Ising model on the garnet lattice, with J₁, J₂, J₄ and J₄′

The infinite garnet lattice has sites (0,2,−3), (−1,0,−2), (3,0,−2), (0,−2,−1), (2,−3,0), (−2,−1,0), (2,1,0), (−2,3,0), (0,2,1), (−3,0,2), (1,0,2), (0,−2,3), repeated with periods (4,4,4), (4,−4,4) and (−4,4,4), with metric R² = x² + y² + z². Each site has a spin σ = ±1, and H = Σ J σᵢσⱼ, counting each pair once, with couplings labelled by symmetry class.

class | R² | example | pairs per site
1 | 6 | (2,1,0) to (0,2,1) | 2
2 | 14 | (−2,−1,0) to (0,2,1) | 4
4 | 20 | (−2,−1,0) to (2,1,0), ends share no class-1 neighbours | 2
4′ | 20 | (2,1,0) to (−2,3,0), ends share 1 class-1 neighbour | 2

Bound the ground-state energy per site, E₀, for (J₁, J₂, J₄, J₄′) = (4, −1, 1, 1), (5, −2, −1, −1), (3, −1, 1, 2) and (12, 2, −1, 3).

With spatial averages C = ⟨σᵢσⱼ⟩, the energy per site is E = 2J₁C₁ + 4J₂C₂ + 2J₄C₄ + 2J₄′C₄′. An inequality that holds in every state of a small cluster can be averaged over all the cluster's symmetry images. That makes it a linear constraint on these moments in any configuration, periodic or not. Below, a, b, c, … are the values on a cluster's sites, in order, and brackets give the classes of their pairs. Each step adds a constraint that the last optimum violates, and minimizes E again. The steps were picked from a wider search, with the final certificate known.

For (4, −1, 1, 1), E = 8C₁ − 4C₂ + 2C₄ + 2C₄′. Term by term, E ≥ −16 at the moments (C₁, C₂, C₄, C₄′) = (−1, 1, −1, −1).
On the equilateral triangle a (2,1,0), b (0,2,1), c (1,0,2) [all pairs in class 1], ⟨(a+b+c)²⟩ = 3 + 6C₁ ≥ 1, as the sum is odd, so L₁ = 1 + 3C₁ ≥ 0. It was −2 at the last optimum; now linear programming gives E ≥ −32/3 at (−1/3, 1, −1, −1).
On the triangle a (2,−3,0), b (−2,−1,0), c (1,0,2) [ac, bc in class 2; ab in 4′], (a+b−c)² ≥ 1 gives L₂ = 1 − 2C₂ + C₄′ ≥ 0. It was −2; now E ≥ −20/3 at (−1/3, 1, −1, 1).
On a (3,0,−2), b (0,−2,−1), c (2,1,0), d (4,−2,1), e (1,0,2) [ac, ce in 1; ab, ad, bc, be, cd, de in 2; ae, bd in 4′], ⟨(a−b+c−d+e)²⟩ = 5 + 4C₁ − 12C₂ + 4C₄′ ≥ 1, so L₃ = 1 + C₁ − 3C₂ + C₄′ ≥ 0. It was −4/3; now E ≥ −56/9 at (−1/3, −1/9, −1, −1).
On (−2,−1,0), (2,1,0), (1,0,2) [bc in 1; ac in 2; ab in 4], (a+b+c)² ≥ 1 gives L₄ = 1 + C₁ + C₂ + C₄ ≥ 0. It was −4/9; now E ≥ −16/3 at (−1/3, 1/3, −1, 1/3).
The certificate is E + 16/3 = (4/3)L₁ + 2L₃ + 2L₄, in which no term is negative. From above, a search of periodic cells suggests σ = −1 only where 3x + z ≡ 1, 3, 6 mod 8 (12-site cell). Per cell 16 of 24, 16 of 48, 24 of 24 and 8 of 24 pairs are antiparallel, which matches the optimum, so E₀ = −16/3.
Relative to the ordering energy (a uniformly random configuration’s energy minus this one’s), 16/3, the gap went 200%, 100%, 25%, 17%, 0, and dropping one constraint reopens it to 50% (L₁), 25% (L₃) or 17% (L₄). For general couplings the multipliers are (2J₁ − 4J₂ − 8J₄′)/3 on L₁, 2J₄′ on L₃, 4J₂ + 6J₄′ on L₄ and 2J₄ − 4J₂ − 6J₄′ on (1 + C₄). Varying J₂ alone, the proof holds for −3/2 ≤ J₂ ≤ −1.

For (5, −2, −1, −1), E = 10C₁ − 8C₂ − 2C₄ − 2C₄′. With L₁ to L₄, E ≥ −106/9 at (−1/3, 5/9, 1, 1).
On (−2,−1,0), (0,2,1), (1,0,2) [bc in 1; ab, ac in 2], (b+c−a)² ≥ 1 gives L₅ = 1 + C₁ − 2C₂ ≥ 0. It was −4/9; now E ≥ −10 at (−1/3, 1/3, 1, 1).
On the sites of L₄, (b+c−a)² ≥ 1 gives L₆ = 1 + C₁ − C₂ − C₄ ≥ 0. It was −2/3; now E ≥ −26/3 at (−1/3, 1/3, 1/3, 1).
On a (−1,0,−2), b (−2,−1,0), c (2,1,0), d (0,2,1), e (1,0,2) [ab, cd, ce, de in 1; ac, ad, bd, be in 2; ae, bc in 4], ⟨(c+d+e−a−b)²⟩ = 5 + 8C₁ − 8C₂ − 4C₄ ≥ 1, so L₇ = 1 + 2C₁ − 2C₂ − C₄ ≥ 0. It was −2/3; now E ≥ −22/3 at (−1/3, 1/3, −1/3, 1).
The certificate is E + 22/3 = (4/3)L₁ + 2L₅ + 2L₇ + 2(1 − C₄′). Take σ = +1 only where 3x + z ≡ 1, 3 mod 8 (12-site cell). Per cell 16 of 24, 16 of 48, 16 of 24 and 0 of 24 pairs are antiparallel, which matches the optimum, so E₀ = −22/3.
Relative to the ordering energy, 22/3, the gap went 61%, 36%, 18%, 0, and dropping one constraint reopens it to 15% (L₁), 12% (L₅) or 18% (L₇). As C₄ = −1/3 + (1/3)L₁ + L₅ − L₇, any configuration within ε of E₀ has −1/3 − (1/2)ε ≤ C₄ ≤ −1/3 + (1/2)ε.

For (3, −1, 1, 2), E = 6C₁ − 4C₂ + 2C₄ + 4C₄′. With L₁ to L₇, E ≥ −20/3 at (−1/3, −1/9, −5/9, −1).
On (2,1,0), (−2,3,0), (0,2,1) [ac, bc in 1; ab in 4′], (a+b+c)² ≥ 1 gives L₈ = 1 + 2C₁ + C₄′ ≥ 0. It was −2/3; now E ≥ −6 at (0, 0, −1, −1).
The certificate is E + 6 = (4/3)L₃ + (7/3)L₈ + 2(1 + C₄) + (1/3)(1 + C₄′). Take σ = −1 only where x − y + z ≡ 3 mod 4 (12-site cell). Per cell 12 of 24, 24 of 48, 24 of 24 and 24 of 24 pairs are antiparallel, which matches the optimum, so E₀ = −6.
Relative to the ordering energy, 6, the gap went 11%, 0, and dropping one constraint reopens it to 11% (L₃) or 11% (L₈). For general couplings the multipliers are −4J₂/3 on L₃, (3J₁ + 2J₂)/3 on L₈, 2J₄ on (1 + C₄) and (2J₂ + 6J₄′ − 3J₁)/3 on (1 + C₄′). Varying J₄′ alone, the proof holds for J₄′ ≥ 11/6.

For (12, 2, −1, 3), E = 24C₁ + 8C₂ − 2C₄ + 6C₄′. With L₁ to L₈, E ≥ −20 at (−1/3, −1, 1, −1/3).
On the sites of L₂, (a+b+c)² ≥ 1 gives L₉ = 1 + 2C₂ + C₄′ ≥ 0. It was −4/3; now E ≥ −44/3 at (−1/3, −1/3, 1, −1/3).
On the sites of L₃, ⟨(a+b+c+d+e)²⟩ = 5 + 4C₁ + 12C₂ + 4C₄′ ≥ 1, so L₁₀ = 1 + C₁ + 3C₂ + C₄′ ≥ 0. It was −2/3; now E ≥ −12 at (−1/3, −1/9, 5/9, −1/3).
On a cluster of 12 sites, optimized weights (not listed), checked on all 2¹² states, give L₁₁ = 81 + 137C₁ + 63C₂ − 31C₄ + 50C₄′ ≥ 0. It was −50/9; now E ≥ −3248/279 at (−1/3, −1/9, 35/93, −1/3).
The certificate is E + 3248/279 = (1016/279)L₁ + (136/93)L₈ + (122/93)L₁₀ + (2/31)L₁₁. Take σ = −1 only at (1,0,−6), (5,0,−6), (0,−2,−5), (−2,1,−4), (6,1,−4), (2,3,−4), (−5,0,−2), (−1,0,−2), (3,0,−2), (0,−2,−1), (10,1,0), (−2,3,0), (6,3,0), (2,5,0), (−8,2,1), (0,2,1), (−3,0,2), (1,0,2), (5,0,2), (3,4,2), (7,4,2), (8,−2,3), (−4,2,3), (2,−1,4), (6,1,4), (0,2,5), (8,2,5), (−1,0,6), (−2,3,8), (1,0,10), with periods (0,8,0), (12,4,−4), (4,4,12) (60-site cell). Per cell 80 of 120, 128 of 240, 40 of 120 and 80 of 120 pairs are antiparallel, and the moments are (−1/3, −1/15, 1/3, −1/3), so −3248/279 ≤ E₀ ≤ −56/5. The gap, (122/93)·(2/15) + (2/31)·(62/15) = 616/1395, comes from L₁₀ = 2/15 and L₁₁ = 62/15. The search did not close it.
Relative to the ordering energy, 56/5, the gap went 79%, 31%, 7.1%, 3.9%, and dropping one constraint widens it to 39% (L₁), 8.3% (L₈), 12% (L₁₀) or 7.1% (L₁₁). The simpler choice of σ = −1 only at (1,0,−6), (0,6,−5), (−1,0,−2), (3,0,−2), (7,0,−2), (1,4,−2), (6,−5,0), (2,−3,0), (−6,1,0), (−2,3,0), (6,3,0), (−6,5,0), (2,5,0), (−2,7,0), (4,−2,1), (0,2,1), (5,0,2), (1,8,2), (0,−2,3), (2,−1,4), (−2,1,4), (0,2,5), (−5,0,6), (0,−2,7), with periods (4,4,4), (−4,12,−4), (−4,−4,12) (48-site cell) has moments (−1/3, −1/12, 3/8, −1/4), so the certificate's nonzero terms are L₈ = 1/12, L₁₀ = 1/6 and L₁₁ = 143/24, and it lies (136/93)·(1/12) + (122/93)·(1/6) + (2/31)·(143/24) = 809/1116 above the lower bound.

The searches whose results were kept took 2 s.